Seven quantum particles joined as a network of 14 bonds: bounds from springs

Seven distinguishable particles of mass 1 move in the two-dimensional continuum at zero total momentum. They are bonded along 17, 24, 25, 26, 27, 34, 35, 36, 37, 45, 46, 56, 57, 67, and H = Σpᵢ²/2mᵢ + Σ_bonds v(r), with ħ = 1. Bound the ground-state energy E for v = √r and v = r³.

Bounds are rounded outwards (lower ones down, upper ones up), and the constants in their formulas in the safe direction. Percentages come from the printed numbers.

If the kinetic energy is at least Σap², with each p conjugate to its bond, then E is at least the sum of the lowest levels e(a) of ap² + v. The naive split divides each particle's 1/2m equally among its bonds. Any springs kr²/2 on the bonds give a split that wastes nothing: if their ground state has ⟨r²⟩ = D on a bond, then a = kD²/2 and p = Σₗ⟨rₗ·r⟩pₗ/⟨r²⟩ (optimized Hall–Post). In the tables D, a and e are rounded down in turn, and sums count each bond of a row. For k = 1 the normal modes' z = ω² solve (z − 4)(z − 6)²(z³ − 12z² + 40z − 28) = 0, and are 0.949, 4, 4.52, 6, 6, 6.53, so Σω = ΣD ≈ 12.55.
bonds | naive a | D | a
17 | 1/2 + 1/10 = 3/5 | 1.286774 | 0.827893
24, 34 | 1/8 + 1/8 = 1/4 | 0.907920 | 0.412159
25, 26, 35, 36 | 1/8 + 1/10 = 9/40 | 0.862372 | 0.371842
27, 37 | 1/8 + 1/10 = 9/40 | 0.888397 | 0.394624
45, 46 | 1/8 + 1/10 = 9/40 | 0.862044 | 0.371559
56 | 1/10 + 1/10 = 1/5 | 0.816496 | 0.333332
57, 67 | 1/10 + 1/10 = 1/5 | 0.842522 | 0.354921

For v = √r, scaling gives e(a) ≥ 1.51575 a^(1/5). The best springs obey k ∝ 1/D^(3/4), solved by iteration (0.06 s) and rounded.
bond | naive e | e at k = 1 | tuned k | D | a | e
17 | 1.368 | 1.45956 | 0.6 | 1.63114 | 0.79818 | 1.44893
24 (×2) | 1.148 | 1.26952 | 0.91 | 0.94258 | 0.40424 | 1.26460
25 (×4) | 1.124 | 1.24365 | 0.95 | 0.88595 | 0.37283 | 1.24431
27 (×2) | 1.124 | 1.25853 | 0.92 | 0.92357 | 0.39237 | 1.25709
45 (×2) | 1.124 | 1.24346 | 0.95 | 0.88638 | 0.37319 | 1.24455
56 | 1.098 | 1.21675 | 1 | 0.82902 | 0.34363 | 1.22418
57 (×2) | 1.098 | 1.23212 | 0.97 | 0.86660 | 0.36423 | 1.23851
Summing over bonds gives E ≥ 15.950 (naive), 17.65817 (k = 1) and 17.65985 (tuned k). Parabolas α + 0.413 kr²/2 that touch v lie above it, so envelope theory gives Σα + Σω ≤ 11.535 + 11.955 × √0.413, and E ≤ 19.218. A Gaussian with variances sD has ⟨H⟩ ≤ 2.9887/s + 14.840 s^(1/4), so E ≤ 17.766 at s = 0.841. Write it as exp(−ρ²/4s). Any function of this hyperradius ρ sees at most −0.99624∇² + 8.1006 √ρ in 12 dimensions, the operator that reproduces those terms, so E ≤ 17.742.
Thus 17.65985 ≤ E ≤ 17.742. Relative to the best upper bound, the three splits fall short by 10%, 0.47% and 0.46%, and the envelope misses by 8.3%. Tuning the springs closes 2% of the gap left at k = 1.

For v = r³, scaling gives e(a) ≥ 2.18746 a^(3/5). The best springs obey k ∝ √D, solved by iteration (0.06 s) and rounded.
bond | naive e | e at k = 1 | tuned k | D | a | e
17 | 1.610 | 1.95310 | 1 | 1.294972 | 0.838476 | 1.96804
24 (×2) | 0.952 | 1.28522 | 0.87 | 0.978671 | 0.416641 | 1.29359
25 (×4) | 0.893 | 1.20824 | 0.85 | 0.934853 | 0.371428 | 1.20743
27 (×2) | 0.893 | 1.25213 | 0.86 | 0.958752 | 0.395258 | 1.25333
45 (×2) | 0.893 | 1.20769 | 0.85 | 0.933786 | 0.370581 | 1.20578
56 | 0.832 | 1.13153 | 0.83 | 0.889988 | 0.328712 | 1.12209
57 (×2) | 0.832 | 1.17494 | 0.84 | 0.913776 | 0.350694 | 1.16653
Summing over bonds gives E ≥ 13.154 (naive), 17.75755 (k = 1) and 17.75831 (tuned k). Parabolas α + 2.67 kr²/2 that touch v lie below it, so envelope theory gives Σα + Σω ≥ −3.184 + 11.686 × √2.67, and E ≥ 15.911. A Gaussian with variances sD has ⟨H⟩ ≤ 2.9217/s + 49.987 s^(3/2), so E ≤ 17.833 at s = 0.273. Functions of its hyperradius see at most −0.97390∇² + 1.1334 ρ³ in 12 dimensions, so E ≤ 17.812.
Thus 17.75831 ≤ E ≤ 17.812. Relative to the best upper bound, the three splits fall short by 26%, 0.31% and 0.30%, and the envelope misses by 11%. Tuning the springs closes 1% of the gap left at k = 1.